The zero-point energy of springs on a graph of six sites and nine bonds

Each site has a position x and a momentum p = −i∂/∂x. Enclose the lowest eigenvalue E₀ of
  (a) 2H = Σ pᵢ² + x₁² + x₂² + 4x₃² + x₄² + x₅² + x₆² + (x₁ − x₂)² + (x₁ − x₃)² + (x₂ − x₄)² + 4(x₂ − x₅)² + (x₂ − x₆)² + 4(x₃ − x₄)² + 3(x₃ − x₅)² + (x₃ − x₆)² + (x₅ − x₆)²
  (b) 2H = Σ pᵢ² + x₁² + 2x₂² + 2x₃² + x₄² + 4x₅² + 4x₆² + 2(x₁ − x₂)² + 2(x₁ − x₃)² + 2(x₂ − x₄)² + (x₂ − x₅)² + (x₂ − x₆)² + 2(x₃ − x₄)² + (x₃ − x₅)² + (x₃ − x₆)² + 2(x₅ − x₆)²

Bounds are rounded outwards (lower ones down, upper ones up), and the rounded matrix W has its diagonal lowered where the proof needs it. Percentages come from the rounded numbers as printed.

(a) The potential is xᵀKx/2, with K = [[3, −1, −1, 0, 0, 0], [−1, 8, 0, −1, −4, −1], [−1, 0, 13, −4, −3, −1], [0, −1, −4, 6, 0, 0], [0, −4, −3, 0, 9, −1], [0, −1, −1, 0, −1, 4]]. Dropping the springs gives E₀ ≥ 7/2 = 3.5, and a product of Gaussians gives E₀ ≤ ½Σ√Kᵢᵢ = 5/2 + √2 + √3/2 + √6/2 + √13/2 ≤ 7.8078. The exact answer is ½ tr √K, so let W be a rounded, symmetric √K. With A = ∇ + Wx and R = K − W², 2H = A†·A + ΣWᵢᵢ + xᵀRx. If R is diagonally dominant then R ⪰ 0, and ½ tr W is a lower bound. The energy of the state exp(−xᵀWx/2) exceeds that by ¼ tr(RW⁻¹), which is at most (tr R)/(4w) if W ⪰ w > 0.

Keeping only the diagonal and the bonds, take W = [[1.4, −0.3, −0.2, 0, 0, 0], [−0.3, 2.4, 0, −0.2, −0.8, −0.3], [−0.2, 0, 3.3, −0.7, −0.5, −0.2], [0, −0.2, −0.7, 2, 0, 0], [0, −0.8, −0.5, 0, 2.6, −0.3], [0, −0.3, −0.2, 0, −0.3, 1.8]].
Then R = [[0.91, 0.14, −0.06, −0.2, −0.34, −0.13], [0.14, 1.38, −0.66, −0.12, −0.09, 0.02], [−0.06, −0.66, 1.29, −0.29, −0.11, −0.13], [−0.2, −0.12, −0.29, 1.47, −0.51, −0.2], [−0.34, −0.09, −0.11, −0.51, 1.26, −0.02], [−0.13, 0.02, −0.13, −0.2, −0.02, 0.54]], whose diagonal dominates by 0.04, 0.35, 0.04, 0.15, 0.19, 0.04. So E₀ ≥ 6.75. Gershgorin's discs give w = 0.8, and E₀ ≤ 6.75 + 6.85/(4·0.8) = 569/64 ≤ 8.8907, which does not improve on the earlier upper bound.

Take W = [[1.6, −0.25, −0.2, −0.05, −0.05, −0.05], [−0.25, 2.6, −0.1, −0.25, −0.75, −0.25], [−0.2, −0.1, 3.4, −0.7, −0.5, −0.2], [−0.05, −0.25, −0.7, 2.25, −0.1, −0.05], [−0.05, −0.75, −0.5, −0.1, 2.75, −0.3], [−0.05, −0.25, −0.2, −0.05, −0.3, 1.8]].
Then R = [[0.33, −0.0325, −0.095, −0.0175, −0.09, 0.05], [−0.0325, 0.48, −0.05, 0.0425, −0.15, −0.17], [−0.095, −0.05, 0.61, −0.14, −0.14, −0.18], [−0.0175, 0.0425, −0.14, 0.37, −0.055, −0.0325], [−0.09, −0.15, −0.14, −0.055, 0.5225, 0.07], [0.05, −0.17, −0.18, −0.0325, 0.07, 0.5625]], whose diagonal dominates by 0.045, 0.035, 0.005, 0.0825, 0.0175, 0.06. So E₀ ≥ 7.2. Gershgorin's discs give w = 0.95, and E₀ ≤ 7.2 + 2.875/(4·0.95) = 6047/760 ≤ 7.9566, which does not improve on the earlier upper bound.

Hence 7.2 ≤ E₀ ≤ 7.8078, a gap of 14% of the upper bound on what the springs add (7.8078 − 3.5 = 4.3078). Numerically (uncertified) E₀ ≈ 7.4939, so the upper bound has 52% of the slack.

(b) Now K = [[5, −2, −2, 0, 0, 0], [−2, 8, 0, −2, −1, −1], [−2, 0, 8, −2, −1, −1], [0, −2, −2, 5, 0, 0], [0, −1, −1, 0, 8, −2], [0, −1, −1, 0, −2, 8]]. Without springs, E₀ ≥ 3 + √2 ≥ 4.4142, and a product of Gaussians gives E₀ ≤ ½Σ√Kᵢᵢ = 4√2 + √5 ≤ 7.8930.

Keeping only the diagonal and the bonds, take W = [[1.9, −0.4, −0.4, 0, 0, 0], [−0.4, 2.6, 0, −0.4, −0.2, −0.2], [−0.4, 0, 2.6, −0.4, −0.2, −0.2], [0, −0.4, −0.4, 1.9, 0, 0], [0, −0.2, −0.2, 0, 2.7, −0.4], [0, −0.2, −0.2, 0, −0.4, 2.7]].
Then R = [[1.07, −0.2, −0.2, −0.32, −0.16, −0.16], [−0.2, 0.84, −0.4, −0.2, −0.02, −0.02], [−0.2, −0.4, 0.84, −0.2, −0.02, −0.02], [−0.32, −0.2, −0.2, 1.07, −0.16, −0.16], [−0.16, −0.02, −0.02, −0.16, 0.47, 0.08], [−0.16, −0.02, −0.02, −0.16, 0.08, 0.47]], whose diagonal dominates by 0.03, 0, 0, 0.03, 0.03, 0.03. So E₀ ≥ 7.2. Gershgorin's discs give w = 1.1, and E₀ ≤ 7.2 + 4.76/(4·1.1) = 911/110 ≤ 8.2819, which does not improve on the earlier upper bound.

Take W = [[2.05, −0.45, −0.45, −0.1, −0.05, −0.05], [−0.45, 2.65, −0.1, −0.45, −0.2, −0.2], [−0.45, −0.1, 2.65, −0.45, −0.2, −0.2], [−0.1, −0.45, −0.45, 2.05, −0.05, −0.05], [−0.05, −0.2, −0.2, −0.05, 2.7, −0.35], [−0.05, −0.2, −0.2, −0.05, −0.35, 2.7]].
Then R = [[0.3775, 0.005, 0.005, 0, 0.035, 0.035], [0.005, 0.4825, 0.045, 0.005, −0.065, −0.065], [0.005, 0.045, 0.4825, 0.005, −0.065, −0.065], [0, 0.005, 0.005, 0.3775, 0.035, 0.035], [0.035, −0.065, −0.065, 0.035, 0.5025, −0.195], [0.035, −0.065, −0.065, 0.035, −0.195, 0.5025]], whose diagonal dominates by 0.2975, 0.2975, 0.2975, 0.2975, 0.1075, 0.1075. So E₀ ≥ 7.4. Gershgorin's discs give w = 0.95, and E₀ ≤ 7.4 + 2.725/(4·0.95) = 6169/760 ≤ 8.1172, which does not improve on the earlier upper bound.

Hence 7.4 ≤ E₀ ≤ 7.8930, a gap of 14% of the upper bound on what the springs add (7.893 − 4.4142 = 3.4788). Numerically E₀ ≈ 7.6866, so the lower bound has 58% of the slack.